H₄³⁺ as a centred triangle: a lower bound from the local energy of a combination of Slater functions

An electron moves around these fixed nuclei, with positions (x, y, z) in bohr:
  1: charge 1 at (0, 0, 0)
  2: charge 1 at (4, 0, 0)
  3: charge 1 at (−2, 3.46, 0)
  4: charge 1 at (−2, −3.46, 0)
E is the ground-state energy. In atomic units, without the constant repulsion between the nuclei, H = −∇²/2 + V, where V is the sum over the nuclei of −(charge)/(distance from the nucleus). Write Δ for ∇².
A variational calculation with many Gaussians gives E ≈ −1.2607 (computed). The task is to prove a lower bound without a basis set.

Terms that are alike share a coefficient, and are written as sums:
  Σ is over all the nuclei
  Σ_A is over nucleus 1
  Σ_B is over nuclei 2, 3 and 4
  Σ_K is over the pairs (1, 2), (1, 3) and (1, 4), 4.0 apart
Inside a sum, a is the electron's distance from the first nucleus and b from the second. So |∇a| = 1 and Δa = 2/a, and c = ∇a·∇b is the cosine of the angle between the directions to the two nuclei. Also r² = x² + y² + z².

For a positive function P, which may have cusps but no kink across a surface, the local energy of φ = P is
  W = Hφ/φ = V − ΔP/(2P).
For any state ψ, integration by parts gives ⟨ψ|H − W|ψ⟩ = ∫|∇ψ − ψ∇φ/φ|²/2 ≥ 0, so E ≥ inf W (Barta's inequality). If P is a linear combination of fixed functions, W ≥ a given bound is one linear constraint on the coefficients for each point, so the best bound comes from linear programs, and needs no integrals. Only a few constraints are active. Adding a multiple of f to P changes W at the rate ((V − W)f − Δf/2)/P. The sum of these rates, weighted by the active constraints' Lagrange multipliers, is the rate at which the best bound starts to change, so it gives the coefficient's sign. The exception is an f that outgrows P far away, as a negative coefficient would then make P negative. Limits are for ε → 0⁺. Where W diverges, the constraint is that its leading coefficient is not negative, and the rates are those of that coefficient. The rates use the printed coefficients. Multipliers and optimized values are only computed. The multipliers add up to 1, apart from those where W diverges, and negligible ones are left out. “Proved” means that P > 0 and W ≥ the bound were verified for all configurations by interval arithmetic on boxes, with 1/r as a coordinate far away, and with each pole bounded through its coefficient. Proved bounds are rounded down, and the gaps and their percentages come from the bounds and E as printed.

Far away, W tends to −k²/2 if P falls off as exp(−kr), so the bound can only approach E if k ≤ √(−2E) ≈ 1.59. Start with equal orbitals on all the nuclei, P = Σ(exp(−1.3a)). At a nucleus, W has a pole with coefficient 1.3/P minus the charge. For one nucleus of each kind:
  nucleus 1: P ≈ 1.017, coefficient 0.278
  nucleus 2: P ≈ 1.006, coefficient 0.292
No pole is negative, and E ≥ −1.59 is proved, which leaves a gap of 0.33 to the computed E. W is lowest at (−1, 1.7, 0), 2.0 from nuclei 1 and 3, which is constraint (1).

Each new term comes from a scan of simple ones, with exponents and constants sized from the variational calculation. Every candidate in turn is added, with all the coefficients roughly optimized, and is set aside if that fails or makes them very large. One of the rest is picked by how close its bound comes to the computed E, with a penalty for a long formula. The other candidates shown are sampled afterwards, favouring those that gain, but leaving out any that beat it or nearly tie. Pairs of the candidates shown are tried too, though some may be skipped. A pair is kept only if it looks clearly better than those tried that include the term picked and have no tiny coefficient. The search also tries dropping a term that it added earlier. These tries are reported only when they are adopted.

Round 1. About 60 candidates are tried for a term βf, including these:
  f = Σ_K(a exp(−1.3b)), Δf = Σ_K((2/a − 2.6a/b + 1.69a − 2.6c) exp(−1.3b)). It outgrows P far away, so β ≥ 0.
  f = Σ_K(ab exp(−a − b)), Δf = Σ_K((2a/b + 2b/a − 4a − 4b + 2c + 2ab − 2ac − 2bc + 2abc) exp(−a − b)).
  f = Σ_B(a³ exp(−1.3a)), Δf = Σ_B((12a − 10.4a² + 1.69a³) exp(−1.3a)). It outgrows P far away, so β ≥ 0.
  f = Σ_K((a + b)² exp(−0.65a − 0.65b)), Δf = Σ_K((4(a + b)/a − 1.3(a + b)²/a + 4(a + b)/b − 1.3(a + b)²/b + 4(1 + c) − 5.2(1 + c)(a + b) + 0.845(1 + c)(a + b)²) exp(−0.65a − 0.65b)). It outgrows P far away, so β ≥ 0.
  f = Σ_A(exp(−1.3a)/(5 + a)), Δf = Σ_A((−2.6/(a(5 + a)) + 1.69/(5 + a) − 2/(a(5 + a)²) + 2.6/(5 + a)² + 2/(5 + a)³) exp(−1.3a)).
With all the coefficients optimized again:
  f | rate at (1) | best β | bound
  Σ_K(a exp(−1.3b)) | −0.87 | no gain (meaning under about 1% of what is left to gain)
  Σ_K(ab exp(−a − b)) | 0.46 | 0.85 | −1.37
  Σ_B(a³ exp(−1.3a)) | 2.1 | 0.077 | −1.48
  Σ_K((a + b)² exp(−0.65a − 0.65b)) | 4.5 | 0.061 | −1.43
  Σ_A(exp(−1.3a)/(5 + a)) | −0.0088 | −2.8 | −1.55
Keep Σ_K(ab exp(−a − b)), so that P = Σ(exp(−1.3a)) + β Σ_K(ab exp(−a − b)).
With β = 0.8, E ≥ −1.372 is proved, which leaves a gap of 0.11.
At the optimum, the active constraints are:
  (1) (0, 0, 3.8), 3.8 from nucleus 1: multiplier 0.64
  (2) (−0.54, 0.92, 0), 1.1 from nucleus 1: multiplier 0.36

Round 2. About 55 candidates are tried for a term γf, including these:
  f = Σ_B(exp(−2a)), Δf = Σ_B((4 − 4/a) exp(−2a)).
  f = Σ_K(b² exp(−1.3a)), Δf = Σ_K((6 − 2.6b²/a + 1.69b² − 5.2bc) exp(−1.3a)). It outgrows P far away, so γ ≥ 0.
  f = Σ_K(exp(−0.65a − 0.65b)/(a + b)), Δf = Σ_K((−1.3/(a(a + b)) − 1.3/(b(a + b)) + 0.845(1 + c)/(a + b) − 2/(a(a + b)²) − 2/(b(a + b)²) + 2.6(1 + c)/(a + b)² + 4(1 + c)/(a + b)³) exp(−0.65a − 0.65b)).
  f = Σ_K(exp(−1.04a − 0.26b)), Δf = Σ_K((−2.08/a − 0.52/b + 0.0676(17 + 8c)) exp(−1.04a − 0.26b)).
  f = Σ_K(exp(−1.3a)/(5 + b)), Δf = Σ_K((−2.6/(a(5 + b)) + 1.69/(5 + b) − 2/(b(5 + b)²) + 2.6c/(5 + b)² + 2/(5 + b)³) exp(−1.3a)).
  f = Σ_K((a − b) exp(−1.3a)), Δf = Σ_K((2/a − 2.6(a − b)/a − 2/b + 2.6(c − 1) + 1.69(a − b)) exp(−1.3a)).
  f = Σ_K((a + b) exp(−0.65a − 0.65b)), Δf = Σ_K((2/a − 1.3(a + b)/a + 2/b − 1.3(a + b)/b − 2.6(1 + c) + 0.845(1 + c)(a + b)) exp(−0.65a − 0.65b)). It outgrows P far away, so γ ≥ 0.
With all the coefficients optimized again:
  f | rates at (1), (2) | weighted sum | best γ | bound
  Σ_B(exp(−2a)) | −0.0037, −0.015 | −0.0078 | −0.23 | −1.368
  Σ_K(b² exp(−1.3a)) | 13, 0.76 | 8.6 | 0.042 | −1.344
  Σ_K(exp(−0.65a − 0.65b)/(a + b)) | −0.0049, 0.029 | 0.0073 | no gain
  Σ_K(exp(−1.04a − 0.26b)) | 0.12, 0.15 | 0.13 | 1.7 | −1.322
  Σ_K(exp(−1.3a)/(5 + b)) | −0.0027, 0.014 | 0.0033 | no gain
  Σ_K((a − b) exp(−1.3a)) | 0.34, 0.81 | 0.51 | 0.021 | −1.360
  Σ_K((a + b) exp(−0.65a − 0.65b)) | 1.5, 0.053 | 0.98 | 0.0027 | −1.368
Keep Σ_K(exp(−1.04a − 0.26b)), so that P = Σ(exp(−1.3a)) + β Σ_K(ab exp(−a − b)) + γ Σ_K(exp(−1.04a − 0.26b)).
With γ = 1.7 and β = 1.3, E ≥ −1.323 is proved, which leaves a gap of 0.062.
At the optimum, the active constraints are:
  (1) (−4.3, 0, 0), 4.2 from nuclei 3 and 4: multiplier 0.77
  (2) (−1.53, 2.65, 0), 0.94 from nucleus 3: multiplier 0.23

Round 3. About 55 candidates are tried for a term δf, including these:
  f = Σ_K(exp(−0.65a − 0.65b)), Δf = Σ_K((−1.3/a − 1.3/b + 0.845(1 + c)) exp(−0.65a − 0.65b)).
  f = Σ_K(exp(−0.26a − 1.04b)), Δf = Σ_K((−0.52/a − 2.08/b + 0.0676(17 + 8c)) exp(−0.26a − 1.04b)).
  f = Σ_K((a − b) exp(−1.3a)).
  f = z² exp(−1.3√(2 + r²))/(2 + r²), Δf = (2/(2 + r²) − 9.1z²/((2 + r²)√(2 + r²)) − 14z²/(2 + r²)² + 1.69r²z²/(2 + r²)² + 6.5r²z²/((2 + r²)²√(2 + r²)) + 8r²z²/(2 + r²)³) exp(−1.3√(2 + r²)).
  f = Σ_K((b² − a²) exp(−2b)), Δf = Σ_K((4a²/b − 12b − 4a² + 8ac + 4b²) exp(−2b)).
  f = Σ_K((b² − a²) exp(−4b)), Δf = Σ_K((8a²/b − 24b − 16a² + 16ac + 16b²) exp(−4b)).
  f = Σ_A(exp(−1.3a)/(5 + a)).
With all the coefficients optimized again:
  f | rates at (1), (2) | weighted sum | best δ | bound
  Σ_K(exp(−0.65a − 0.65b)) | 0.029, 0.071 | 0.039 | 1.4 | −1.299
  Σ_K(exp(−0.26a − 1.04b)) | 0.017, 0.17 | 0.052 | 2.2 | −1.296
  Σ_K((a − b) exp(−1.3a)) | 0.12, 0.27 | 0.15 | 0.013 | −1.320
  z² exp(−1.3√(2 + r²))/(2 + r²) | −0.0035, −0.0023 | −0.0032 | −0.22 | −1.321
  Σ_K((b² − a²) exp(−2b)) | 0.11, 5.9 | 1.4 | 0.0088 | −1.312
  Σ_K((b² − a²) exp(−4b)) | 0.000070, 3.3 | 0.76 | 0.0032 | −1.320
  Σ_A(exp(−1.3a)/(5 + a)) | −0.0019, −0.0047 | −0.0025 | −0.85 | −1.320
Some of their pairs, including the one that looked best, as δf + ηg:
  f | g | best δ, η | bound
  Σ_K(exp(−0.26a − 1.04b)) | Σ_A(exp(−1.3a)/(5 + a)) | 2.4, −0.23 | −1.296
  Σ_K(exp(−0.26a − 1.04b)) | Σ_K((a − b) exp(−1.3a)) | 2.4, 0.0035 | −1.296
  Σ_K((a − b) exp(−1.3a)) | z² exp(−1.3√(2 + r²))/(2 + r²) | 0.014, −0.24 | −1.319
  Σ_K(exp(−0.65a − 0.65b)) | z² exp(−1.3√(2 + r²))/(2 + r²) | 4.5, 0.79 | −1.284
Keep Σ_K(exp(−0.65a − 0.65b)) and z² exp(−1.3√(2 + r²))/(2 + r²), so that P = Σ(exp(−1.3a)) + β Σ_K(ab exp(−a − b)) + γ Σ_K(exp(−1.04a − 0.26b)) + δ Σ_K(exp(−0.65a − 0.65b)) + ηz² exp(−1.3√(2 + r²))/(2 + r²).
With η = 0.8, δ = 5, γ = 6.2 and β = 0.25, E ≥ −1.285 is proved, which leaves a gap of 0.024.
At the optimum, the active constraints are:
  (1) (−2.6, 0, 0), 2.6 from nucleus 1: multiplier 0.65
  (2) (0, 0, 0.63), 0.63 from nucleus 1: multiplier 0.32
  (3) (−1.8, 3.1, 0), 0.41 from nucleus 3: multiplier 0.03

Round 4. So far k = 1.3. Try other values in P = Σ(exp(−ka)) + β Σ_K(ab exp(−a − b)) + γ Σ_K(exp(−0.8ka − 0.2kb)) + δ Σ_K(exp(−0.5ka − 0.5kb)) + ηz² exp(−k√(2 + r²))/(2 + r²), optimizing the coefficients for each:
  k = 1.1: −1.3324
  k = 1.2: −1.2919
  k = 1.3: −1.2839
  k = 1.4: −1.3210
  k = 1.5: −1.3969
So k stays at 1.3.

Round 5. About 55 candidates are tried for a term ζf, including these:
  f = Σ_K(exp(−a − b)), Δf = Σ_K((−2/a − 2/b + 2 + 2c) exp(−a − b)).
  f = Σ_K(exp(−1.3a − 0.65b)), Δf = Σ_K((−2.6/a − 1.3/b + 0.4225(5 + 4c)) exp(−1.3a − 0.65b)).
  f = Σ_K(exp(−1.3a)/(1 + b)), Δf = Σ_K((−2.6/(a(1 + b)) + 1.69/(1 + b) − 2/(b(1 + b)²) + 2.6c/(1 + b)² + 2/(1 + b)³) exp(−1.3a)).
  f = Σ_B(a² exp(−1.3a)), Δf = Σ_B((6 − 7.8a + 1.69a²) exp(−1.3a)). It outgrows P far away, so ζ ≥ 0.
  f = Σ_A(exp(−4a)), Δf = Σ_A((16 − 8/a) exp(−4a)).
  f = Σ_B(a exp(−1.3a)), Δf = Σ_B((2/a − 5.2 + 1.69a) exp(−1.3a)). It outgrows P far away, so ζ ≥ 0.
  f = Σ_K(ab exp(−2a − 2b)), Δf = Σ_K((2a/b + 2b/a − 8a − 8b + 2c + 8ab − 4ac − 4bc + 8abc) exp(−2a − 2b)).
With all the coefficients optimized again:
  f | rates at (1), (2), (3) | weighted sum | best ζ | bound
  Σ_K(exp(−a − b)) | −0.0023, −0.0022, 0.015 | −0.0017 | −9.7 | −1.2784
  Σ_K(exp(−1.3a − 0.65b)) | −0.0043, −0.00017, −0.00069 | −0.0029 | −5.1 | −1.2729
  Σ_K(exp(−1.3a)/(1 + b)) | −0.0067, 0.0082, −0.0054 | −0.0019 | −1.3 | −1.2820
  Σ_B(a² exp(−1.3a)) | 0.0747, −0.0617, −0.941 | 0.00058 | no gain
  Σ_A(exp(−4a)) | −0.00028, −0.047, −0.0000043 | −0.015 | −0.026 | −1.2835
  Σ_B(a exp(−1.3a)) | −0.0013, −0.018, −0.45 | −0.020 | no gain
  Σ_K(ab exp(−2a − 2b)) | −0.00025, −0.000058, −0.00068 | −0.00020 | −42 | −1.2779
Keep Σ_K(exp(−1.3a − 0.65b)), so that P = Σ(exp(−1.3a)) + β Σ_K(ab exp(−a − b)) + γ Σ_K(exp(−1.04a − 0.26b)) + δ Σ_K(exp(−0.65a − 0.65b)) + ηz² exp(−1.3√(2 + r²))/(2 + r²) + ζ Σ_K(exp(−1.3a − 0.65b)).
With ζ = −5, η = 0.1, δ = 4.4, γ = 5 and β = −0.84, E ≥ −1.273 is proved, which leaves a gap of 0.012.
At the optimum, the active constraints are:
  (1) (−2.1, 0, 0), 2.1 from nucleus 1: multiplier 0.72
  (2) (0, 0, 1.1), 1.1 from nucleus 1: multiplier 0.14
  (3) (−2.7, 2, 0), 1.6 from nucleus 3: multiplier 0.14
  (4) (ε, 0, 0), on nucleus 1: the coefficient of 1/ε in W, multiplier 0.49

Round 6. About 55 candidates are tried for a term κf, including these:
  f = Σ_K(exp(−1.3a)/(5 + b)).
  f = Σ_B(a² exp(−1.3a)). It outgrows P far away, so κ ≥ 0.
  f = Σ_K(b² exp(−1.3a)). It outgrows P far away, so κ ≥ 0.
With all the coefficients optimized again:
  f | rates at (1), (2), (3), (4) | weighted sum | best κ | bound
  Σ_K(exp(−1.3a)/(5 + b)) | −0.0051, −0.0018, −0.0041, 0.016 | 0.0033 | 2.5 | −1.2675
  Σ_B(a² exp(−1.3a)) | 0.025, −0.051, 0.32, −0.043 | 0.035 | 0.044 | −1.2723
  Σ_K(b² exp(−1.3a)) | −0.25, −0.19, −0.52, 2.3 | 0.85 | 0.0070 | −1.2697
Keep Σ_K(exp(−1.3a)/(5 + b)), so that P = Σ(exp(−1.3a)) + β Σ_K(ab exp(−a − b)) + γ Σ_K(exp(−1.04a − 0.26b)) + δ Σ_K(exp(−0.65a − 0.65b)) + ηz² exp(−1.3√(2 + r²))/(2 + r²) + ζ Σ_K(exp(−1.3a − 0.65b)) + κ Σ_K(exp(−1.3a)/(5 + b)).
With κ = 2.5, ζ = −7, η = 0.13, δ = 5.1, γ = 6.02 and β = −0.38, E ≥ −1.2677 is proved, which leaves a gap of 0.0070.
At the optimum, the active constraints are:
  (1) (−1.5, 0, 0), 1.5 from nucleus 1: multiplier 0.35
  (2) (−0.5, 0.8, 0), 0.94 from nucleus 1: multiplier 0.27
  (3) (0, 0, 1.2), 1.2 from nucleus 1: multiplier 0.21
  (4) (−2.6, 2.5, 0), 1.1 from nucleus 3: multiplier 0.17
  (5) (ε, 0, 0), on nucleus 1: the coefficient of 1/ε in W, multiplier 0.17

Round 7. About 40 candidates are tried for a term νf, including these:
  f = exp(−2√(5 + r²)), Δf = (4r²/(5 + r²) + 2r²/((5 + r²)√(5 + r²)) − 6/√(5 + r²)) exp(−2√(5 + r²)).
  f = Σ_B(exp(−2a)).
  f = Σ_K((b² − a²) exp(−2b)).
  f = Σ_K(exp(−1.3b)/(1 + a)), Δf = Σ_K((−2.6/(b(1 + a)) + 1.69/(1 + a) − 2/(a(1 + a)²) + 2.6c/(1 + a)² + 2/(1 + a)³) exp(−1.3b)).
  f = Σ_B(a² exp(−2a)), Δf = Σ_B((6 − 12a + 4a²) exp(−2a)).
With all the coefficients optimized again:
  f | rates at (1), (2), (3), (4), (5) | weighted sum | best ν | bound
  exp(−2√(5 + r²)) | 0.00058, 0.00078, 0.00098, −0.00038, −0.0015 | 0.00030 | 5.0 | −1.2669
  Σ_B(exp(−2a)) | −0.0016, −0.0015, −0.00056, −0.075, −0.00013 | −0.014 | −0.090 | −1.2666
  Σ_K((b² − a²) exp(−2b)) | −0.0013, −0.0020, −0.0042, 2.2, −0.0021 | 0.37 | 0.0043 | −1.2662
  Σ_K(exp(−1.3b)/(1 + a)) | −0.0023, −0.0012, −0.0021, 0.014, −0.0000015 | 0.00081 | 1.8 | −1.2669
  Σ_B(a² exp(−2a)) | −0.0089, −0.0082, −0.0055, 0.17, −0.0021 | 0.022 | 0.050 | −1.2670
Keep Σ_K((b² − a²) exp(−2b)), so that P = Σ(exp(−1.3a)) + β Σ_K(ab exp(−a − b)) + γ Σ_K(exp(−1.04a − 0.26b)) + δ Σ_K(exp(−0.65a − 0.65b)) + ηz² exp(−1.3√(2 + r²))/(2 + r²) + ζ Σ_K(exp(−1.3a − 0.65b)) + κ Σ_K(exp(−1.3a)/(5 + b)) + ν Σ_K((b² − a²) exp(−2b)).
With ν = 0.0044, κ = 2.7, ζ = −7.4, η = 0.1, δ = 5, γ = 6.5 and β = −0.27, E ≥ −1.2664 is proved, which leaves a gap of 0.0057.

In all, P = Σ(exp(−1.3a)) − 0.27 Σ_K(ab exp(−a − b)) + 6.5 Σ_K(exp(−1.04a − 0.26b)) + 5 Σ_K(exp(−0.65a − 0.65b)) + 0.1z² exp(−1.3√(2 + r²))/(2 + r²) − 7.4 Σ_K(exp(−1.3a − 0.65b)) + 2.7 Σ_K(exp(−1.3a)/(5 + b)) + 0.0044 Σ_K((b² − a²) exp(−2b))
gives E ≥ −1.2664. The gap is 0.45% of the binding energy, −E.